He⁺ beside a point charge of −1 at a separation of 1, lowest π state: finding a lower bound with a short, complete proof

An electron moves around two fixed point charges on the z axis: A, of charge 2, at z = −0.5, and B, of charge −1, at z = 0.5. Its distances are a from A and b from B. E is the lowest level with angular momentum 1 about the z axis. In atomic units, without the constant Coulomb energy between A and B,
  H = −∇²/2 + V, with V = 1/b − 2/a.
A large variational calculation gives a computed E, which guides the searches but is not used in the proofs. The task is to prove a lower bound without a basis set, and to find an upper bound.

The configurations are |a − b| ≤ 1 ≤ a + b. Let c = (a² + b² − 1)/(2ab), the cosine of the angle between the directions to A and B. The lowest state is unique and has no nodes beyond those that its symmetry forces, so it is χ times a function of a and b, where χ = x + iy. As ∇²χ = 0, ∇²(χf) = χΔf, where Δf = ∇²f + 2∇χ·∇f/χ. Then
  |∇a|² = 1, |∇b|² = 1, ∇a·∇b = c, Δa = 4/a, Δb = 4/b.

The local energy of φ = χ exp(−S) is
  W = Hφ/φ = V + ΔS/2 − |∇S|²/2.
For any state ψ of this form, integration by parts gives ⟨ψ|H − W|ψ⟩ = ∫|∇ψ − ψ∇φ/φ|²/2 ≥ 0, so E ≥ inf W (Barta's inequality). Here S must be finite inside the region. It may have cusps, but no kink across a surface, which would add a delta function to W. To be checked by hand, the proof must be short, so allow at most 30 terms in the numerator of W minus a constant, as one fraction in a and b. Limits are for ε → 0⁺. Proved bounds are rounded outwards, the window comes from the printed bounds, and its percentage is rounded up.

A beam search adds simple terms to S one at a time, within that limit, with constants sized from the variational calculation. At each step it keeps up to three forms of S, judged by their gap to the computed E and the length of the numerator, and in all it tries about 80. The steps below retrace the start of the winning form, and show in hindsight that all but the last fall short of the final bound. Each new term is compared with others that are picked afterwards, from those that do clearly worse, or from the best few of those that are too long for the search.

Start with S = αa + βb, for which
  W = 2(α − 1)/a + (2β + 1)/b − α²/2 − β²/2 − αβc.
A search over simple configurations finds a few that bound inf W from above.
  At a = ε, b = 1 + ε (at A), εW tends to C₁ = 2α − 2, which must not be negative.
  At a = 1/ε + 1, b = 1/ε (far away, on the axis, on the side of B), W tends to W₁ = −α²/2 − αβ − β²/2.
  At a = 0.5, b = 0.5 (between A and B, in the midplane), W is W₂ = −α²/2 + αβ − β²/2 + 4α + 4β − 2.
So inf W ≤ 7W₁/8 + W₂/8 + C₁/7 = −α²/2 − 3αβ/4 − β²/2 + 11α/14 + β/2 − 15/28 = −299/1372 − (28α + 21β − 22)²/1568 − (49β + 10)²/10976. Whatever the coefficients, that is at most −0.217.

Some candidates for a term γf, with all the coefficients optimized (computed):
  f | terms in the numerator | best γ | inf W
  a² | 10 | no gain (meaning under about 1% of what is left to gain)
  ln(10 + a²) | 18 | 0.31 | −0.228
  (a − b)² | 15 | 0.030 | −0.228
  (a − b)²/(0.5 + (a − b)²) | 66 | 0.018 | −0.239
  ln(3 + a − b) | 15 | −0.34 | −0.232
  ln(a + b) | 15 | 0.14 | −0.146
  ab | 12 | no gain
  ab/(10 + ab) | 32 | 1.1 | −0.196
The winning form has f = ln(a + b), for which Δf = 4/(a(a + b)) + 4/(b(a + b)) − 2(1 + c)/(a + b)², so that S = αa + βb + γ ln(a + b).
The winning form has one more term, ln(4 − a + b), which raises inf W to about −0.14206 (computed). But no short proof is found beyond this step, so stop here.
This step's optimum has α ≈ 0.957, β ≈ −0.418 and γ ≈ 0.138, and gives inf W ≈ −0.1455. To leave room to round the coefficients, aim for E ≥ −0.146.

Round the coefficients to fractions one at a time, optimizing the rest again. Repeat with larger denominators, and keep the shortest proof found. With S = 24a/25 − 21b/50 + 7 ln(a + b)/50,
  ∂S/∂a = 24/25 + 7/(50(a + b)) = (7 + 48a + 48b)/(50(a + b))
  ∂S/∂b = 7/(50(a + b)) − 21/50 = −7(−1 + 3a + 3b)/(50(a + b))
  ΔS = 96/(25a) − 42/(25b) + 14/(25a(a + b)) + 14/(25b(a + b)) − 7(1 + c)/(25(a + b)²)
Multiply W + 0.146 by D = 5000ab(a + b)², which is positive, one part at a time:
  D(V + 0.146) = 5000a³ − 15000ab² − 10000b³ + 730a³b + 1460a²b² + 730ab³
  DΔS/2 = 350 + 1050a² + 2100ab + 1050b² − 4200a³ + 1200a²b + 15000ab² + 9600b³
  D|∇S|²/2 = ab(7 + 48a + 48b)² − 7(7 + 48a + 48b)(−1 + 3a + 3b)(−1 + a² + b²) + 49ab(−1 + 3a + 3b)²
    = −49 − 189a − 189b + 1057a² + 2114ab + 1057b² + 189a³ + 567a²b + 567ab² + 189b³ − 1008a⁴ + 729a³b + 3474a²b² + 729ab³ − 1008b⁴
  N = D(W + 0.146) = 399 + 189a + 189b − 7a² − 14ab − 7b² + 611a³ + 633a²b − 567ab² − 589b³ + 1008a⁴ + a³b − 2014a²b² + ab³ + 1008b⁴
Take out squares, and factors that can't be negative in any configuration:
  N = 399(1 + 3a − 3b)²(a² + 2ab + b²)/4 + (159 + 144a + 154b + 4ab + 4b²)(5 − a − b)²/12 + 439(b² − a²)²/4 + 271/4 + 43a/2 + 2b/3 + a³/2 + a²b + ab²/2 + a⁴/2 + 2a³b/3 + b⁴/6
In the final forms, every term is a product of squares and of factors that are nonnegative in the allowed ranges, so W ≥ −0.146 everywhere, and E ≥ −0.146.

For an upper bound, try ψ = χP exp(−S), with S = α(a + b) and P a polynomial. With the parameters optimized (computed), a constant polynomial gives −0.12308. Add up to three more terms, one at a time, for as long as each closes at least 5% of the gap to the computed E and leaves the working short.
For the first of them, 13 candidates are tried. The best, and a few of those that do clearly worse, would give:
  ab: −0.12308
  a: −0.12452
  (a − b)³: −0.13060
Keep (a − b)³.
The other 12 are tried for the next term, and are listed in the same way:
  b: −0.13167
  ab: −0.13061
  b²: −0.13275
  (a + b)²: −0.13061
Keep b².
The other 11 are tried for the next term, and are listed in the same way:
  a²: −0.13923
  b³: −0.13320
  a: −0.13558
  b: −0.13276
  ab: −0.13977
Keep ab.

Take S = 2(a + b)/5 and P = 13 − 3(a − b)³ + 5b² − 4ab. By the variational principle E ≤ ⟨WP² + |∇P|²/2⟩/⟨P²⟩, where ⟨X⟩ is the mean of X with weight |χ|² exp(−2S). Here
  W = V + ΔS/2 − |∇S|²/2 = −6/(5a) + 9/(5b) − 4(1 + c)/25
  P² = 169 − 104ab + 130b² − 78a³ + 234a²b − 234ab² + 78b³ + 16a²b² − 40ab³ + 25b⁴ + 24a⁴b − 102a³b² + 162a²b³ − 114ab⁴ + 30b⁵ + 9a⁶ − 54a⁵b + 135a⁴b² − 180a³b³ + 135a²b⁴ − 54ab⁵ + 9b⁶
  |∇P|²/2 = 8a² + 8ab(2c − 5) + 2b²(29 − 20c) + 36a³(c − 1) + 198a²b(1 − c) + 288ab²(c − 1) + 126b³(1 − c) + 81a⁴(1 − c) + 324a³b(c − 1) + 486a²b²(1 − c) + 324ab³(c − 1) + 81b⁴(1 − c)
Put a = 0.5(λ + μ) and b = 0.5(λ − μ). The volume element times |χ|² is proportional to (1 − μ²)(λ² − 1)(λ² − μ²), with μ from −1 to 1 and λ from 1 to ∞. Every integrand is then a polynomial times exp(−kλ), and the integrals Aₙ of λⁿ exp(−kλ) obey Aₙ = A₀ + nAₙ₋₁/k.
With the exact means, ⟨P²⟩ ≈ 846.403 and ⟨WP² + |∇P|²/2⟩ ≈ −118.254, which proves E ≤ −0.13971.

Together, −0.146 ≤ E ≤ −0.13971, a window of 0.00629. The continuum for this symmetry starts at 0, so the state is bound, and the window is at most 4.6% of its binding energy.